The order of the low levels of two electrons on charges 1, 1, 1 and 1/2 (centred triangle, R = 2 bohr)

Two electrons move in the continuum around fixed point charges: X(2), X(3) and X(4) form an equilateral triangle, at a distance R from X(1) at its centre, where R = 2. In atomic units Ĥ = h₁ + h₂ + 1/r₁₂, with h = −∇²/2 − 1/r_X(1) − 1/r_X(2) − 1/r_X(3) − (1/2)/r_X(4). Energies omit the Coulomb energy among the centres, (1/2)/2 + 2·1/2 + 2·(1/2)/3.464 + 1/3.464 ≈ 1.827. The point group is C2v, with X(1) at (0, 0, 0.29), X(2) at (0, 1.73, −0.71), X(3) at (0, −1.73, −0.71) and X(4) at (0, 0, 2.29). Levels are numbered 1¹A₁, 2¹A₁, … in each sector. How much of their order can be proved?

Bounds are rounded outwards (lower ones down, upper ones up). Gaps come from the printed numbers.

The states of h below −0.277 are counted by the eigenvalues above 1 of its Birman–Schwinger kernel. Expanding that in 1540 Sturmians, with a bound on the rest, shows that eigenvalue number 31 is at most 0.969, so there are only 30: 13×a₁ + 7×b₂ + 7×b₁ + 3×a₂. Gaussian orbitals |i⟩ approximate those, and 4×a₁ + 2×b₂ + a₂ + b₁ more allow for correlation. Bounds on their residuals prove h ≥ Σ eᵢ|i⟩⟨i| − 0.277(1 − P), where P projects on all 38. These are the main ones used below, with their radius about the centre of charge, their mean inverse distance from each kind of centre (which shows where they sit) and their e:

orbital | √⟨r²⟩ | ⟨1/r_X(1)⟩ | ⟨1/r_X(2)⟩ | ⟨1/r_X(4)⟩ | e
1a₁ | 1.52 | 1.03 | 0.57 | 0.43 | −1.7644
1b₂ | 2.23 | 0.51 | 0.74 | 0.31 | −1.3247
2a₁ | 2.33 | 0.62 | 0.53 | 0.52 | −1.1412
1b₁ | 2.60 | 0.49 | 0.38 | 0.34 | −0.9197
3a₁ | 3.0 | 0.58 | 0.40 | 0.47 | −0.8781
4a₁ | 3.3 | 0.36 | 0.39 | 0.31 | −0.7188
2b₂ | 3.4 | 0.37 | 0.36 | 0.37 | −0.6871

Without repulsion a configuration has its bare energy, the sum of its e. A state with an electron outside P is only known to lie above −1.7644 − 0.277 = −2.0414, a ceiling on every bound from these orbitals. Bazley's projection restores part of the repulsion: by Cauchy–Schwarz, 1/r₁₂ is at least the operator that is (Q r₁₂ Q)⁻¹ on a set Q of configurations and 0 elsewhere, so that replacement lowers every level. Here Q holds all 1444 products, and the true Ĥ in the same space gives upper bounds (32 s). Each gap is relative to the level's distance below the one-electron ion at −1.763.

level | leading configuration (uncertified) | its bare energy | lower | upper | gap
1¹A₁ | (1a₁)² 91% | −1.7644 − 1.7644 = −3.5288 | −2.966 | −2.942 | 2.0%
1³B₂ | 1a₁ 1b₂ 97% | −1.7644 − 1.3247 = −3.0891 | −2.718 | −2.711 | 0.74%
1¹B₂ | 1a₁ 1b₂ 90% | −1.7644 − 1.3247 = −3.0891 | −2.570 | −2.545 | 3.2%
1³A₁ | 1a₁ 2a₁ 97% | −1.7644 − 1.1412 = −2.9056 | −2.526 | −2.518 | 1.1%
2¹A₁ | 1a₁ 2a₁ 77% | −1.7644 − 1.1412 = −2.9056 | −2.440 | −2.423 | 2.6%
1³B₁ | 1a₁ 1b₁ 94% | −1.7644 − 0.9197 = −2.6841 | −2.331 | −2.319 | 2.2%
2³A₁ | 1a₁ 3a₁ 91% | −1.7644 − 0.8781 = −2.6425 | −2.310 | −2.302 | 1.5%
1¹B₁ | 1a₁ 1b₁ 84% | −1.7644 − 0.9197 = −2.6841 | −2.283 | −2.262 | 4.2%
3¹A₁ | 1a₁ 3a₁ 48% | −1.7644 − 0.8781 = −2.6425 | −2.265 | −2.245 | 4.1%
4¹A₁ | 1a₁ 4a₁ 41% | −1.7644 − 0.7188 = −2.4832 | −2.212 | −2.200 | 2.7%
3³A₁ | 1a₁ 4a₁ 88% | −1.7644 − 0.7188 = −2.4832 | −2.179 | −2.169 | 2.5%
2¹B₂ | 1a₁ 2b₂ 70% | −1.7644 − 0.6871 = −2.4515 | −2.167 | −2.160 | 1.8%
2³B₂ | 1a₁ 2b₂ 67% | −1.7644 − 0.6871 = −2.4515 | −2.158 | −2.150 | 2.1%

The same calculation puts every other level at −2.135 or above, so exactly 7·1 + 6·3 = 25 states lie lower, counting each level's spin and spatial degeneracy. The proved order is 1¹A₁ < 1³B₂ < 1¹B₂ < 1³A₁ < 2¹A₁ < 1³B₁ < 2³A₁ < {1¹B₁, 3¹A₁} < 4¹A₁ < 3³A₁ < 2¹B₂ < 2³B₂, with overlapping enclosures in braces. Repulsion puts 2³A₁ below 1¹B₁, although 1a₁ 3a₁ starts 0.0416 above 1a₁ 1b₁.

Separate Temple–Lehmann bounds with correlated Gaussians narrow 1¹A₁ to [−2.9461403, −2.9461262], 1³B₂ to [−2.71223197, −2.71222306] and 1¹B₂ to [−2.5499603, −2.5499349].

Where one configuration makes up at least half of both a triplet and a singlet of the same symmetry, the best of these enclosures test Hund's rule. The means are those of the pure configuration in each spin:

configuration | levels | ⟨r₁₂⟩ | ⟨1/r₁₂⟩ | singlet − triplet | lower level
1a₁ 1b₂ | 1³B₂, 1¹B₂ | 2.89, 2.08 | 0.396, 0.626 | [0.16226276, 0.16229707] | triplet
1a₁ 2a₁ | 1³A₁, 2¹A₁ | 2.82, 2.30 | 0.408, 0.591 | [0.078, 0.103] | triplet
1a₁ 1b₁ | 1³B₁, 1¹B₁ | 2.97, 2.60 | 0.391, 0.495 | [0.036, 0.069] | triplet
1a₁ 2b₂ | 2³B₂, 2¹B₂ | 3.45, 3.40 | 0.339, 0.373 | [−0.017, −0.002] | singlet